Weighted clusters for the mixed-spin (1/2, 1) XY model on the Lieb lattice, Δ = 0

Spins 1/2 (A sites) and 1 (B sites) sit on the infinite Lieb lattice (a square lattice with an extra site on every bond). Its 2D cell has three sites (A, B1, B2), and B1(0,1) is B1 shifted by (0,1) cells. Each cell's four bonds are equivalent, with J = 1: A–B1, A–B1(0,1), A–B2, A–B2(1,0).
H = Σ J (SˣᵢSˣⱼ + SʸᵢSʸⱼ + Δ SᶻᵢSᶻⱼ) counts each bond once, with Δ = 0 and ħ = 1. Bound the ground-state energy per site, e.

Bounds are rounded outwards (lower ones down, upper ones up), and the levels in the term-by-term sum down. Gaps and percentages come from the printed numbers.

Let t be the mean of ⟨SˣSˣ + SʸSʸ⟩ over the bonds and z that of ⟨SᶻSᶻ⟩ over the bonds. Then e = (4/3)t. One bond splits by its total Sᶻ, with levels ±√0.5, 0. Term by term, e ≥ −(4/3) × 0.7072 > −0.9430.

Any state bounds e from above. These repeat a unit along the given cell vectors, perhaps with commuting or disjoint gates on top, so that interval arithmetic can evaluate them on the infinite lattice.
optimized unit | repeated by | e ≤
three unentangled spins | (1,0) (0,1) | −0.6666
three spins with 4 commuting gates exp(−iθSᶻSᶻ), one a bond, in local axes | (1,0) (0,1) | −0.7086
one 11-site and one 7-site cluster | (2,−2) (1,2) | −0.6989
one 11-site and one 7-site cluster joined by five 3-site and one 2-site gate | (2,0) (1,−3) | −0.7120

For Anderson's cluster bound, spread one cell's total couplings, 4 for t and 0 for z, over the matching terms in a cluster, to make an operator W. Averaged over its symmetry copies, ⟨W⟩ = 3e in the ground state, so e ≥ λ/3 for its lowest eigenvalue λ. The weights can be tuned, and other terms added with weights that cancel over equivalent places, since neither changes that average. These are six of 30 clusters tried with tuned weights, each the best trade-off of bound and simplicity in its size range, except IV, picked as a weaker contrast:
I, A with two of its four neighbours: A, B2, B2(1,0)
II, A with its four neighbours: A, B1, B2, B1(0,1), B2(1,0)
III, A with its four neighbours and two further sites: A, B1, B1(0,1), B2, B2(1,0), A(1,0), A(−1,0)
IV, an octagon: A, B1, A(0,−1), B2(0,−1), A(−1,−1), B1(−1,0), A(−1,0), B2
V, A with its four neighbours and four further sites: A, B1, B2, B1(0,1), B2(1,0), A(1,0), A(−1,0), A(0,1), A(0,−1)
VI, a bond with its four neighbours and five further sites: A, B1, A(0,−1), B1(0,1), A(0,1), B1(0,−1), B2, B2(1,0), B1(0,2), A(1,0), A(−1,0)

The table has certified lower bounds on e, with the number of free weights in brackets. The gap is from a row's best bound to the best trial state's energy, relative to that energy's magnitude, 0.7120.
cluster | sites | bonds | equal weights | tuned weights | added one- and two-site terms | added three-site terms | gap | seconds
I | 3 | 2 | −0.8165 | none free | none free | not run | 15% | <0.1
II | 5 | 4 | −0.7454 | none free | none free | none free | 4.7% | 0.1
III | 7 | 6 | −0.7771 | −0.7400 (4) | −0.7398 (8) | −0.7398 (17) | 3.9% | 0.6
IV | 8 | 8 | −0.7827 | none free | none free | none free | 9.9% | 0.1
V | 9 | 8 | −0.7936 | −0.7364 (2) | none free | none free | 3.4% | 0.5
VI | 11 | 10 | −0.7757 | −0.7341 (8) | −0.7299 (26) | not run | 2.5% | 9
On VI, tuned weights close 65% of the gap from −0.7757 and added one- and two-site terms 6.6%. The 7 sites of III beat the 8 of IV by 0.0429.

Number the sites of V from 1 to 9. Each row's terms share its weight evenly.
for | terms | equal weight | mean in a ground state of that W | tuned weight
t | 1–2, 1–3, 1–4, 1–5 | 2 | −0.508 | 3.4
t | 2–9, 3–7, 4–8, 5–6 | 2 | −0.682 | 0.6
z | 1–2, 1–3, 1–4, 1–5 | 0 | −0.062 | 0.3
z | 2–9, 3–7, 4–8, 5–6 | 0 | −0.212 | −0.3
Equal weights let t be −0.682 on 2–9 but −0.508 on the equivalent 1–2. Tuning gives these two terms the weights 0.15 and 0.85, and both means become −0.552 in a mixture of the tuned W's lowest states. For total Sᶻ = 1/2, 3/2, 5/2, 7/2, 9/2, W's lowest levels are −2.2092, −2.1741, −2.0973, −1.9628, −1.7405, and no other sector goes below the least of them. With these rounded weights, interval Cholesky factorization proves W ≥ −2.2093, so e ≥ −0.7365. The table's −0.7364 comes from a separate certificate, with the weights tuned to seven decimals.

The best lower bound is the table's entry for VI with added one- and two-site terms, whose certificate isn't printed. So −0.7299 ≤ e ≤ −0.7120, which is 0.0454 to 0.0633 below the unentangled state's −0.6666. Quantum Monte Carlo on 972 sites at temperature 1/20 gives an uncertified −0.7157 ± 0.0002, 79% of the way from the lower bound to the upper.
uncertified mean | optimum of cluster VI | best trial state | difference × coefficient in e
t | −0.5474 | −0.5340 | 0.0179
z | −0.0615 | −0.0590 | 0.0000
The last column adds up to 0.0179, which is cluster VI's gap.

Retuning cluster V, without added terms, at other values of Δ gives these bounds, beside its uncertified means:
Δ | e ≥ | t | z
−0.6 | −0.6906 | −0.55 | −0.05
−0.4 | −0.7047 | −0.55 | −0.06
−0.2 | −0.7200 | −0.55 | −0.06
0.2 | −0.7538 | −0.55 | −0.07
0.4 | −0.7720 | −0.55 | −0.07
0.8 | −0.8108 | −0.55 | −0.08
Used as a trial state at another Δ, the original ground state has energy e + ((4/3)z)(Δ), which can't be below that row's bound. Since e ≤ −0.7120, Δ = 0.8 gives z ≥ (−0.8108 + 0.7120)/(16/15) ≥ −0.093 and Δ = −0.6 gives z ≤ (−0.6906 + 0.7120)/(−0.8) ≤ −0.026.